Thermal magnetization of the spin-½ anisotropic XY antiferromagnet in a field on the triangular lattice at T = 12

The infinite triangular lattice has a site at each integer (x,y). Bonds join sites that differ by (1,0), (0,1) or (1,−1). Each site has Pauli matrices X, Y, Z, and H is the sum of 2 XᵢXⱼ + YᵢYⱼ over bonds and −3 Zᵢ over sites. Bound ⟨Z₁⟩, where spin 1 is on the site at (0,0), in any equilibrium state at temperature T = 12 that has all of H's symmetries.

Bounds are rounded outwards (lower ones down, upper ones up), unless marked "about". Gaps come from the printed numbers.

In equilibrium no local operator a can lower the free energy, which gives the energy–entropy balance ⟨a†[H,a]⟩/T ≥ ⟨a†a⟩ ln(⟨a†a⟩/⟨aa†⟩). The right side is convex, and so at least its tangent (1 + t)⟨a†a⟩ − c⟨aa†⟩ whenever c ≥ eᵗ.

Number the nearby sites 2 = (1,0), 3 = (−1,0), 4 = (0,1), 5 = (0,−1), 6 = (1,−1), 7 = (−1,1), 8 = (2,0), 9 = (1,1), 10 = (2,−1). Then [H, X₁] = −2iZ₁Y₂ − 2iZ₁Y₃ − 2iZ₁Y₄ − 2iZ₁Y₅ − 2iZ₁Y₆ − 2iZ₁Y₇ − 6iY₁ and [H, Z₁] = −4iY₁X₂ − 4iY₁X₃ + 2iX₁Y₂ + 2iX₁Y₃ − 4iY₁X₄ − 4iY₁X₅ + 2iX₁Y₄ + 2iX₁Y₅ − 4iY₁X₆ − 4iY₁X₇ + 2iX₁Y₆ + 2iX₁Y₇, and so on. Symmetry, with complex conjugation, reduces the averages needed below to m₁ = ⟨Z₁⟩, m₂ = ⟨X₁X₂⟩ and m₃ = ⟨Y₁Y₂⟩. Each inequality is scaled to whole numbers.

For a lower bound:
a = X₂ + iY₂ has ⟨a†a⟩ = 2 − 2m₁, ⟨aa†⟩ = 2 + 2m₁ and ⟨a†[H,a]⟩ = −12 + 12m₁ − 24m₂ − 12m₃, and with t = 0, c = 1 gives −1 + 5m₁ − 2m₂ − m₃ ≥ 0.
The positive operator (1 + Y₂Y₄)(1 + Y₁Y₄) gives 1 + 3m₃ ≥ 0.
The positive operator (1 + X₂X₄)(1 + X₁X₄) gives 1 + 3m₂ ≥ 0.
Added with weights 3, 1, 2, these make 15m₁ ≥ 0. So m₁ ≥ 0.

For an upper bound:
a = X₂ − iY₂ has ⟨a†a⟩ = 2 + 2m₁, ⟨aa†⟩ = 2 − 2m₁ and ⟨a†[H,a]⟩ = 12 + 12m₁ − 24m₂ − 12m₃, and with t = 1, c = 11/4 gives 5 − 17m₁ − 4m₂ − 2m₃ ≥ 0.
The positive operator (1 + Y₂Y₄)(1 + Y₁Y₄) gives 1 + 3m₃ ≥ 0.
The positive operator (1 + X₂X₄)(1 + X₁X₄) gives 1 + 3m₂ ≥ 0.
Added with weights 3, 2, 4, these make 21 − 51m₁ ≥ 0. So m₁ ≤ 7/17, about 0.412.

Imposing this for every a on k connected sites, at 12 equally spaced t up to ±1.1, with stationarity and positive density matrices on k + 1 sites, is a semidefinite program. Gaps are relative to the last interval's midpoint, 0.224.
k | shapes of k sites | unknown averages | m₁ ≥ | m₁ ≤ | gap | time
1 | 1 | 4 | −0.211 | 0.475 | 306% | 0.1 s
2 | 1 | 23 | 0.068 | 0.346 | 124% | 0.2 s
3 | 3 | 168 | 0.149 | 0.298 | 67% | 7 s

At k = 3, the range is [−0.985, 0.991] without the balance inequalities, [0.144, 0.542] with only the negative t, [0.137, 0.298] with only the positive t, and [0.142, 0.304] with four t up to ±0.9. Leaving out stationarity changes neither end by as much as 0.001. At other temperatures, with the t spaced to suit, it is [0.056, 0.068] at T = 48, [0.101, 0.143] at T = 24, [0.172, 0.528] at T = 6 and [0.170, 0.739] at T = 3.